Casimir bounds for Ni₉Cr₅ as a 14-site fragment of the honeycomb lattice

Sites 1, 2, 4, 5, 7, 9, 12, 13, 14 are Ni²⁺ (s = 1); sites 3, 6, 8, 10, 11 are Cr³⁺ (s = 3/2). H = Σ J Sᵢ·Sⱼ over 14 bonds (model values, cm⁻¹):
J = 20 on 2–3, 3–4, 5–6, 9–10, 11–12, 11–14
J = 4 on 1–2, 4–5, 5–7, 6–8, 7–9, 8–10, 9–12, 13–14
Bound E₀, the lowest of its 2.0×10⁷ energies, by splitting H into solvable pieces.

Bounds are rounded outwards (lower ones down, upper ones up). Gaps, the slack and its shares come from the printed numbers.

If H is a sum of pieces, E₀ is at least the sum of their lowest eigenvalues. S(A) sums the spins on the sites A, so S(A)² = Σ s(s+1) + 2Σ Sᵢ·Sⱼ. Two such spins of sizes a and b, coupled to c (written a ⊗ b → c), have S(A)·S(B) = [c(c+1) − a(a+1) − b(b+1)]/2. Images are under (1 13)(2 14)(3 11)(4 12)(5 9)(6 10).

Minimizing each bond, E₀ ≥ −6×4×1×(1 + 1) − 6×20×1×(3/2 + 1) − 2×4×(3/2)×(3/2 + 1) = −378. That would need S₅·S(4,6,7) = −2×2 − 2.5 = −6.5, below its minimum −4.5.

A star is a site with some of its neighbours. A linear program shares the couplings among stars:
  4 S₂·S(1,3) ≥ −4×1×(5/2 + 1) = −14; likewise S₁₄·S(11,13)
  16 S₃·S(2,4) ≥ −16×(3/2)×(2 + 1) = −72; likewise S₁₁·S(12,14)
  4 S₄·S(3,5) ≥ −4×1×(5/2 + 1) = −14; likewise S₁₂·S(9,11)
  4 S₅·S(6,7) ≥ −4×1×(5/2 + 1) = −14; likewise S₉·S(7,10)
  4 S₆·S(5,8) ≥ −4×(3/2)×(5/2 + 1) = −21; likewise S₁₀·S(8,9)
  12 S₅·S₆ ≥ −12×1×(3/2 + 1) = −30; likewise S₉·S₁₀
Pairs in several pieces get their full J: 16 + 4 = 20 on 2–3, 3–4; 12 + 2×4 = 20 on 5–6 (and pairs equivalent by symmetry). So E₀ ≥ −2×14 − 2×72 − 2×14 − 2×14 − 2×21 − 2×30 = −330.

Any state's mean energy bounds E₀ from above. A collinear state with 2, 4, 6, 7, 10, 12, 14 down satisfies every bond and gives −6×30 − 2×9 − 6×4 = −222. In a coupled state Sᵢ acts as gᵢS(A) (projection theorem), with g = 1 at first. Joining A to B adds the energy K times the product S(A)·S(B), where K = Σ J gᵢgⱼ over the bonds between them:
  Align S(2,4) to 2: g = 1/2.
  Align S(12,14) to 2: g = 1/2.
  S₉ with S₁₀, 1 ⊗ 3/2 → 1/2: product (0.75 − 2 − 3.75)/2 = −2.5, K = 20, energy −50; g scales by (2 − 2.5)/0.75 = −2/3 and 5/3.
  S(2,4) with S₃, 2 ⊗ 3/2 → 1/2: product (0.75 − 6 − 3.75)/2 = −4.5, K = 2×20×(1/2) = 20, energy −90; g scales by (6 − 4.5)/0.75 = 2 and −1.
  S₁ with S(2,3,4), 1 ⊗ 1/2 → 1/2: product (0.75 − 2 − 0.75)/2 = −1, K = 4, energy −4; g scales by (2 − 1)/0.75 = 4/3 and −1/3.
  S(1,2,3,4) with S₇, 1/2 ⊗ 1 → 1/2: product (0.75 − 0.75 − 2)/2 = −1, K = 0, energy 0; g scales by (0.75 − 1)/0.75 = −1/3 and 4/3.
  S(1,2,3,4,7) with S₆, 1/2 ⊗ 3/2 → 2: product (6 − 0.75 − 3.75)/2 = 0.75, K = 0, energy 0; g scales by (0.75 + 0.75)/6 = 1/4 and 3/4.
  S₈ with S(9,10), 3/2 ⊗ 1/2 → 1: product (2 − 3.75 − 0.75)/2 = −1.25, K = 4×(5/3) = 20/3, energy −25/3; g scales by (3.75 − 1.25)/2 = 5/4 and −1/4.
  S₁₁ with S(12,14), 3/2 ⊗ 2 → 1/2: product (0.75 − 3.75 − 6)/2 = −4.5, K = 2×20×(1/2) = 20, energy −90; g scales by (3.75 − 4.5)/0.75 = −1 and 2.
  S(11,12,14) with S₁₃, 1/2 ⊗ 1 → 1/2: product (0.75 − 0.75 − 2)/2 = −1, K = 4, energy −4.
  S(1,2,3,4,6,7) with S(8,9,10), 2 ⊗ 1 → 1: product (2 − 6 − 2)/2 = −3, K = 4×(3/4)×(5/4) + 4×(1/6)×(1/3) = 143/36, energy −143/12; g scales by (6 − 3)/2 = 3/2 and −1/2.
  S(1,2,3,4,6…10) with S₅, 1 ⊗ 1 → 0: product (0 − 2 − 2)/2 = −2, K = 4×(1/24) + 20×(9/8) + 4×(1/2) = 74/3, energy −148/3.
So E₀ ≤ −50 − 2×90 − 2×4 − 25/3 − 143/12 − 148/3 = −3691/12, with S = 1/2 carried by S(11,12,13,14).

method | certified E₀ | relative gap to −313.92
14 bonds | ≥ −378.00 | 20%
+ 18 stars | ≥ −330.00 | 5.1%
+ mixtures of S(A)², S(B)², S(A)·S(B) on pairs, ≤ 6 connected sites, stars or bicliques (0.2 s) | ≥ −330.00 | 5.1%
SDP, ⟨O†O⟩ ≥ 0 for O linear in the spins (49 moments, <0.1 s) | ≥ −406.64 | 30%
SDP, O quadratic (2177 moments, 4 s) | ≥ −314.80 | 0.28%
collinear | ≤ −222.00 | 29%
coupled | ≤ −307.58 | 2.0%
matrix-product state (80 multiplets kept, S = 1/2, 1 s) | ≤ −313.92 | 0

Uncertified ⟨Sᵢ·Sⱼ⟩, averaged over images, in the matrix-product state (coupled state in brackets): −1.14 (−1.00) on 1–2, −2.18 (−2.25) on 2–3, −2.29 (−2.25) on 3–4, −0.41 (−0.04) on 4–5, −2.38 (−2.38) on 5–6, −0.86 (−0.58) on 5–7, −2.55 (−2.45) on 6–8. The last split's slack, −313.92 + 330 = 16.08, divides among its pieces by how far their means in that state (from unrounded correlations) exceed their minima:
piece | mean | minimum | share with images
4 S₄·S(3,5) | −10.8 | −14 | 40%
12 S₅·S₆ | −28.6 | −30 | 17%
4 S₆·S(5,8) | −19.7 | −21 | 16%
4 S₅·S(6,7) | −12.97 | −14 | 13%
4 S₂·S(1,3) | −13.29 | −14 | 9%
16 S₃·S(2,4) | −71.58 | −72 | 5%